Lehmann's bounds on two ¹Ag levels of He₄⁶⁺ (R × 2R rectangle, R = 1.25 bohr)

Two electrons move in the continuum around fixed nuclei: He(1), He(2), He(3) and He(4) go round a rectangle, whose side He(1)–He(2) is R and whose side He(2)–He(3) is 2R, where R = 1.25. In atomic units Ĥ = h₁ + h₂ + 1/r₁₂, with h = −∇²/2 − 2/r_He(1) − 2/r_He(2) − 2/r_He(3) − 2/r_He(4). Energies omit the nuclear repulsion, 2·4/1.25 + 2·4/2.5 + 2·4/2.795 ≈ 12.462. The point group is D2h, with He(1) at (−1.25, −0.63, 0), He(2) at (−1.25, 0.63, 0), He(3) at (1.25, 0.63, 0) and He(4) at (1.25, −0.63, 0). In the sector ¹Ag (totally symmetric), the levels are E₀ ≤ E₁ ≤ …, with each multiplet counted once. Enclose the lowest few together.

Energy bounds are rounded outwards (lower ones and ρ down, upper ones up), and certified gaps are rounded up. The height above E₀ and its percentage come from the printed bounds.

The states of h below −1.82 are counted by the eigenvalues above 1 of its Birman–Schwinger kernel. Expanding that in 1540 Sturmians, with a bound on the rest, shows that eigenvalue number 21 is at most 0.948, so there are only 20: 5×ag + 4×b₃u + 3×b₂u + 2×b₁g + 3×b₁u + b₂g + b₃g + au. Gaussian orbitals |i⟩ approximate those, and b₂g + 2×ag + 2×b₃u + b₂u more allow for correlation. Bounds on their residuals prove h ≥ Σ eᵢ|i⟩⟨i| − 1.82(1 − P), where P projects on all 26. These are the main ones used below, with their radius about the centre of charge and their e:

orbital | √⟨r²⟩ | e
1ag | 1.41 | −5.615
1b₃u | 1.49 | −5.448
1b₂u | 1.58 | −4.364
1b₁g | 1.63 | −4.195
2ag | 1.5 | −3.490
3ag | 2.3 | −2.700
4ag | 2.2 | −2.428

Without repulsion a configuration has its bare energy, the sum of its e. A state with an electron outside P is only known to lie above −5.615 − 1.82 = −7.435, a ceiling on every bound from these orbitals. Bazley's projection restores part of the repulsion: by Cauchy–Schwarz, 1/r₁₂ is at least the operator that is (Q r₁₂ Q)⁻¹ on a set Q of configurations and 0 elsewhere, so that replacement lowers every level.

Alone in Q, a configuration is lifted by 1/⟨r₁₂⟩, which is less than its true ⟨1/r₁₂⟩, while the others stay at their bare energies. The lowest few are:

sector | configuration | bare | ⟨r₁₂⟩ | bare + 1/⟨r₁₂⟩ | ⟨1/r₁₂⟩
¹Ag | (1ag)² | −5.615 − 5.615 = −11.230 | 1.800 | −10.67 | 0.791
¹Ag | (1b₃u)² | −5.448 − 5.448 = −10.896 | 1.882 | −10.36 | 0.806
¹Ag | 1ag 2ag | −5.615 − 3.490 = −9.105 | 1.820 | −8.56 | 0.775
¹Ag | (1b₂u)² | −4.364 − 4.364 = −8.728 | 2.038 | −8.24 | 0.699
¹Ag | (1b₁g)² | −4.195 − 4.195 = −8.390 | 2.091 | −7.91 | 0.724
¹Ag | 1ag 3ag | −5.615 − 2.700 = −8.315 | 2.505 | −7.92 | 0.527
¹Ag | 1ag 4ag | −5.615 − 2.428 = −8.043 | 2.462 | −7.64 | 0.504

That projection supplies a ρ ≤ Eₙ. Take the lowest n Ritz functions ψ of K correlated Gaussians, with upper bounds λ and residuals r = (Ĥ − λ)ψ. If their matrix of (Ĥ − x)(Ĥ − ρ) has k negative eigenvalues, then at least k levels lie between x and ρ, so Eₙ₋ₖ > x. That is Lehmann's bound. Even with half its kinetic energy, h is certified to stay above −8.8. So with T the electrons' kinetic energy and any s > 0, Ĥ + c ≥ (T + s)/2 for c = 17.6 + s/2. Dividing the product by Ĥ + c gives a weighted bound, in which (ρ + c)μ takes the place of ‖r‖² when x is near λ, for a certified μ ≥ 2⟨r|(T + s)⁻¹|r⟩. For comparison, "one by one" estimates the gap from applying that to single functions from the top down, each taking as its ρ the better of the result for the level above and Bazley's bound on it.

¹Ag has 7·8/2 (ag⊗ag) + 6·7/2 (b₃u⊗b₃u) + 4·5/2 (b₂u⊗b₂u) + 2·3/2 (b₁g⊗b₁g) + 3·4/2 (b₁u⊗b₁u) + 2·3/2 (b₂g⊗b₂g) + 1·2/2 (b₃g⊗b₃g) + 1·2/2 (au⊗au) = 73 configurations. With Q made from the lowest orbitals:

orbitals | size of Q | E₀ ≥ | E₁ ≥ | E₂ ≥
1 | 1 | −10.896 | −10.675 | −9.105
2 | 2 | −10.715 | −10.129 | −9.105
3 | 3 | −10.712 | −10.119 | −9.105
4 | 4 | −10.712 | −10.099 | −9.105
6 | 7 | −10.703 | −10.081 | −8.509
9 | 13 | −10.698 | −10.064 | −8.496
13 | 23 | −10.698 | −10.056 | −8.481
20 | 43 | −10.697 | −10.049 | −8.463
23 | 56 | −10.694 | −10.036 | −8.454
26 | 73 | −10.694 | −10.029 | −8.451

Take n = 2, ρ = −8.451, s = 5 and c = 20.1. In brackets is each Ritz value's gap to its weighted lower bound, with both rounded outwards:

K | λ₀ | λ₁ | seconds
8 | −10.663 (0.250) | −9.892 (0.685) | 0.6
16 | −10.680 (0.079) | −9.943 (0.148) | 1.4
32 | −10.6861 (0.0144) | −9.951 (0.028) | 3.7
64 | −10.6872 (0.0016) | −9.9533 (0.0039) | 12
128 | −10.68737 (0.00026) | −9.95356 (0.00041) | 39
256 | −10.687394 (0.000025) | −9.953579 (0.000048) | 150

At K = 256, the certified gaps compare with the estimates from the matrix's diagonal alone:

level | ‖r‖²/(ρ − λ) | unweighted gap | μ(ρ + c)/(ρ − λ) | weighted gap | one by one
E₀ | 0.120/2.236394 ≈ 0.054 | 0.054 | 4.59×10⁻⁶·11.649/2.236394 ≈ 2.4×10⁻⁵ | 0.000025 | 6.3×10⁻⁵
E₁ | 0.128/1.502579 ≈ 0.085 | 0.086 | 6.09×10⁻⁶·11.649/1.502579 ≈ 4.7×10⁻⁵ | 0.000048 | 4.7×10⁻⁵

level | leading configurations (uncertified) | best enclosure | height above E₀
E₀ | (1ag)² 71%, (1b₃u)² 28% | [−10.687419, −10.687394] | —
E₁ | (1b₃u)² 69%, (1ag)² 27% | [−9.953627, −9.953579] | [0.733767, 0.733840] (±0.0050%)